Sturmian bounds for Li₂He₄H₂¹⁵⁺ as a piece of the simple cubic lattice

Nuclei 1–8, of charges 2, 3, 1, 2, 2, 1, 3, 2, are fixed at (0,1,0), (1,0,0), (1,1,0), (1,1,1), (2,1,0), (2,1,1), (2,2,1) and (3,1,1), in units of 0.5. An electron in ℝ³, at distances r₁, …, r₈ from them, has H = −½Δ − 2/r₁ − 3/r₂ − 1/r₃ − 2/r₄ − 2/r₅ − 1/r₆ − 3/r₇ − 2/r₈ in atomic units. We enclose its ground energy E.

Bounds are rounded outwards (lower ones down, upper ones up), and the ratios Mv/v up for E's lower bound and down for its upper one. Gaps and percentages of −E come from the printed bounds.

The point group Ci makes the sites within {1,8}, {2,7}, {3,6} and {4,5} equivalent. The table gives the distances Rᵢⱼ, the potential of the other charges Zⱼ, and ⟨H⟩ (rounded up) in each nucleus's own 1s orbital. Distances, overlaps and matrices are shown rounded, but used unrounded.
site | to 1 | to 2 | to 3 | to 4 | to 5 | to 6 | to 7 | to 8 | Σ Zⱼ/Rᵢⱼ | 1s energy
1 | 0 | 0.707 | 0.5 | 0.707 | 1 | 1.12 | 1.22 | 1.58 | 15.7 | −15.9
2 | 0.707 | 0 | 0.5 | 0.707 | 0.707 | 0.866 | 1.22 | 1.22 | 15.7 | −19.5
3 | 0.5 | 0.5 | 0 | 0.5 | 0.5 | 0.707 | 0.866 | 1.12 | 24.7 | −13.0
4 | 0.707 | 0.707 | 0.5 | 0 | 0.707 | 0.5 | 0.707 | 1 | 20.1 | −18.9
Site 2 gives E ≤ −19.5, and merging all 16 units of charge gives E ≥ −128.

In the inner product of −½Δ + k²/2, k/rᵢ = Σₙ Pᵢₙ/n, where Pᵢₙ projects on the n² Sturmians of shell n about site i (hydrogen orbitals, all with exponent k). So H ≥ −k²/2 exactly when K = Σ ZᵢPᵢₙ/n is at most k (Birman–Schwinger). Past shell N, replacing 1/n by 1/(N+1) raises K and gives a lower bound on E, while replacing it by 0 gives an upper bound. As Σₙ Pᵢₙ = 1, either leaves a finite matrix.

For N = 1, K ≤ 8 + ½Σ ZᵢPᵢ₁, and that sum's nonzero eigenvalues are those of Mᵢⱼ = S(Rᵢⱼ)Zⱼ, with the overlap S(R) = (1+kR)e^(−kR). For a positive v, the top one lies between the least and greatest (Mv)ᵢ/vᵢ (Collatz–Wielandt). At k = 9.6, S(0.5) = 0.048, S(0.707) = 0.0088, S(0.866) = 0.0023, S(1) = 0.00072 and the rest are under 0.0005. Here are M, with its columns summed over equivalent sites, and a v:
M | 1,8 | 2,7 | 3,6 | 4,5 | v | Mv/v
1 | 2.000 | 0.027 | 0.048 | 0.019 | 1 | 2.094
2 | 0.018 | 3.000 | 0.050 | 0.035 | 1 | 3.104
3 | 0.096 | 0.150 | 1.009 | 0.191 | 1 | 1.446
4 | 0.019 | 0.053 | 0.095 | 2.018 | 1 | 2.185
So K ≤ 8 + 3.104/2 ≤ 9.6, and E ≥ −46.08.
For the upper bound, K ≥ Σ ZᵢPᵢ₁. At k = 4.4, S(0.5) = 0.355, S(0.707) = 0.183, S(0.866) = 0.106, S(1) = 0.066, S(1.12) = 0.043, S(1.22) = 0.029 and S(1.58) = 0.0076. Here are M, with its columns summed over equivalent sites, and a v:
M | 1,8 | 2,7 | 3,6 | 4,5 | v | Mv/v
1 | 2.015 | 0.637 | 0.398 | 0.499 | 3 | 4.571
2 | 0.425 | 3.088 | 0.461 | 0.733 | 5 | 4.535
3 | 0.796 | 1.383 | 1.183 | 1.418 | 5 | 4.461
4 | 0.499 | 1.099 | 0.709 | 2.366 | 5 | 4.473
So K reaches 4.461 ≥ 4.4, and E ≤ −9.68.

More shells, with k tuned, give these bounds in interval arithmetic. Only functions invariant under Ci are needed, as the ground state is positive.
N | functions | tail 16/(N+1) | lower | upper | gap/(−E) | time
1 | 4 | 8 | −45.2 | −9.9 | 148% | 20 ms
2 | 20 | 16/3 | −28.2 | −15.9 | 52% | 20 ms
3 | 56 | 4 | −24.8 | −20.4 | 18% | 20 ms
4 | 120 | 16/5 | −24.2 | −22.7 | 6.3% | 30 ms
6 | 364 | 16/7 | −23.93 | −23.73 | 0.84% | 0.1 s
8 | 816 | 16/9 | −23.893 | −23.818 | 0.31% | 0.5 s
10 | 1540 | 16/11 | −23.881 | −23.840 | 0.17% | 1.9 s
From N = 6 to 10 the gap falls like N^−3.1. The upper bound passes site 2's −19.5 by N = 3. An uncertified Ritz calculation in 434 Gaussians gives −23.866.

A cut only misprices the weight beyond it. Here, uncertified, are the N = 10 trial state's weights ⟨Pᵢₙ⟩ in percent, the Gaussians' ⟨1/rᵢ⟩ = −∂E/∂Zᵢ, and the same derivative of the N = 2 lower bound.
site | n=1 | 2 | 3 | 4 | 5 | 6 | n>6 | ⟨1/rᵢ⟩ | at N=2
1 | 2.8 | 12.6 | 29.2 | 31.1 | 15.7 | 5.2 | 3.4 | 1.30 | 2.23
2 | 12.0 | 23.2 | 31.3 | 21.9 | 7.7 | 2.0 | 1.9 | 1.75 | 3.87
3 | 21.5 | 41.1 | 26.5 | 7.8 | 1.7 | 0.5 | 0.9 | 2.23 | 2.60
4 | 20.9 | 38.8 | 30.4 | 7.8 | 0.7 | 0.5 | 0.9 | 2.21 | 2.53
So ⟨−½Δ⟩ ≈ −23.87 + 4×1.30 + 6×1.75 + 2×2.23 + 4×2.21 ≈ 5.1. Cutting only some sites from 8 shells to 2 drops the lower bound from −23.90 to −25.07 for {1,8} (4.9% of −E), −24.96 for {2,7} (4.4%), −24.13 for {4,5} (0.96%) and −24.02 for {3,6} (0.50%).

Taking one nucleus away, with the others fixed, releases its repulsion less the rise in E:
removed | N | new E | repulsion lost | net energy released
1 | 7 | [−21.512, −21.418] | [31.359, 31.360] | [28.89, 29.04]
2 | 7 | [−19.764, −19.666] | [47.167, 47.168] | [42.95, 43.10]
3 | 7 | [−21.86, −21.73] | [24.667, 24.668] | [22.51, 22.69]
4 | 7 | [−20.04, −19.90] | [40.284, 40.285] | [36.30, 36.49]
Losing nucleus 2 provably releases most among these.